Bound states of a network with eleven attractive vertices and four leads

The wires are AB, AK, BC, CD, CE, DG, EH, FI, IM, JM, KL of length 1; CF, HJ, IK of length 2. Half-infinite leads start at A (two of them) and J (two of them). A continuous ψ has the energy ∫ψ′² + Σαψ(vertex)², with α = −3/2 at B, E, H, I and M; α = −1 at A, D, G and J; α = −1/2 at F and K; α = 0 at C and L. Count the levels λ = −κ² below the continuum, and bound them.

Bounds on λ and κ are rounded outwards (lower ones down, upper ones up), and for the supersolution κ coth κℓ is rounded down and κ/sinh κℓ up. Percentages and factors come from the printed bounds, and are rounded up.

For given vertex values, named after the vertices, the least energy is approached with ψ linear on the wires and nearly constant on the leads:

A² + B²/2 + 7C²/2 + D² + E²/2 + F² + I² + J²/2 + 2K² + L² + M²/2 − 2AB − 2AK − 2BC − 2CD − 2CE − CF − 2DG − 2EH − 2FI − HJ − IK − 2IM − 2JM − 2KL
= (L − K)² + (A − B − K)² − (1/2)(B + 2C + 2K)² + (D − C − G)² − (G + C)² + (1/2)(E − 2C − 2H)² + (F − C/2 − I)² − 2(H + C + J/4)² + (5/8)(J + 4C/5 − 8M/5)² + 2(K + C − I/4)² + (57/20)(C + 16M/57)² − (1/8)(I + 8M)² + (761/114)M².

With four negative squares, there are exactly four negative levels.

Cutting every wire at its midpoint lowers all levels, and forcing ψ = 0 at a vertex's neighbours raises the lowest. Either way, each attractive vertex is left at the centre of a star, whose κ solves one equation.

vertex | cut star | pinned star
A | κ[2 + 2 tanh(κ/2)] = 1, κ ≤ 0.416 | unbound: Σ1/ℓ = 2 ≥ 1
B, E, M | κ[2 tanh(κ/2)] = 3/2, κ ≤ 1.307 | unbound: Σ1/ℓ = 2 ≥ 3/2
D | κ[2 tanh(κ/2)] = 1, κ ≤ 1.044 | unbound: Σ1/ℓ = 2 ≥ 1
F | κ[tanh(κ/2) + tanh(κ)] = 1/2, κ ≤ 0.602 | unbound: Σ1/ℓ = 3/2 ≥ 1/2
G | κ[tanh(κ/2)] = 1, κ ≤ 1.544 | unbound: Σ1/ℓ = 1 ≥ 1
H | κ[tanh(κ/2) + tanh(κ)] = 3/2, κ ≤ 1.133 | unbound: Σ1/ℓ = 3/2 ≥ 3/2
I | κ[2 tanh(κ/2) + tanh(κ)] = 3/2, κ ≤ 0.935 | unbound: Σ1/ℓ = 5/2 ≥ 3/2
J | κ[2 + tanh(κ/2) + tanh(κ)] = 1, κ ≤ 0.391 | unbound: Σ1/ℓ = 3/2 ≥ 1
K | κ[2 tanh(κ/2) + tanh(κ)] = 1/2, κ ≤ 0.514 | unbound: Σ1/ℓ = 5/2 ≥ 1/2

So λ₁ ≥ −2.39. No pinned star binds, though the network does.

For given vertex values, the least energy plus κ²∫ψ² is a quadratic form. Its matrix Q has the diagonal α + κ×(leads) + Σκ coth κℓ and the off-diagonals −κ/sinh κℓ. At κ = 1.15, (κ coth κℓ, κ/sinh κℓ) is (1.406, 0.810) for ℓ = 1; (1.173, 0.233) for ℓ = 2. Rounded down and applied to (2, 6, 7, 30, 9, 2, 60, 7, 2, 1, 1, 1, 2), Q gives

A: 4.112×2 − 0.810×(6 + 1) = 2.554
B: 1.312×6 − 0.810×(2 + 7) = 0.582
C: 5.391×7 − 0.810×(6 + 30 + 9) − 0.233×2 = 0.821
D: 1.812×30 − 0.810×(7 + 60) = 0.09
E: 1.312×9 − 0.810×(7 + 7) = 0.468
F: 2.079×2 − 0.233×7 − 0.810×2 = 0.907
G: 0.406×60 − 0.810×30 = 0.06
H: 1.079×7 − 0.810×9 − 0.233×1 = 0.03
I: 2.485×2 − 0.810×(2 + 2) − 0.233×1 = 1.497
J: 3.879×1 − 0.233×7 − 0.810×2 = 0.628
K: 3.485×1 − 0.810×(2 + 1) − 0.233×2 = 0.589
L: 1.406×1 − 0.810×1 = 0.596
M: 1.312×2 − 0.810×(2 + 1) = 0.194

Such a positive vector with no negative row (a supersolution) makes Q positive semidefinite, so λ₁ ≥ −1.3225. In general Q has one negative pivot for each level below −κ². Take the pivots from A to M.

At κ = 1.145 they are 4.10, 1.15, 4.80, 1.67, 1.16, 2.06, 0.0051, 0.073, 2.03, 3.07, 2.96, 1.18, 0.670, and at 1.144 the negative one is H's −0.084, so −1.3111 ≤ λ₁ ≤ −1.3087.
At κ = 0.977 they are 3.55, 0.893, 4.09, 1.42, 0.897, 1.79, −0.232, 0.043, 1.70, 1.41, 2.74, 1.03, 0.018, and at 0.976 the negative ones are G's −0.23 and M's −0.083, so −0.9546 ≤ λ₂ ≤ −0.9525.
At κ = 0.812 they are 3.05, 0.657, 3.28, 1.18, 0.624, 1.53, −0.539, −0.574, 1.28, 2.90, 2.31, 0.861, 0.0023, and at 0.811 the negative ones are G's −0.54, H's −0.58 and M's −0.0011, so −0.6594 ≤ λ₃ ≤ −0.6577.
At κ = 0.575 they are 2.37, 0.337, 1.36, 0.558, −0.718, 1.57, 0.093, −15.0, 0.687, 1.96, 0.403, −1.11, 0.048, and at 0.574 the negative ones are E's −0.75, H's −17, L's −1.3 and M's −0.0078, so −0.3307 ≤ λ₄ ≤ −0.3294.

Against those upper bounds, κ² of the deepest cut stars overstates the binding energies by at most 83%, 80%, a factor of 2.6 and a factor of 5.2, and the supersolution, with κ set just above the numerical ground state's, overstates the first by at most 1.1%.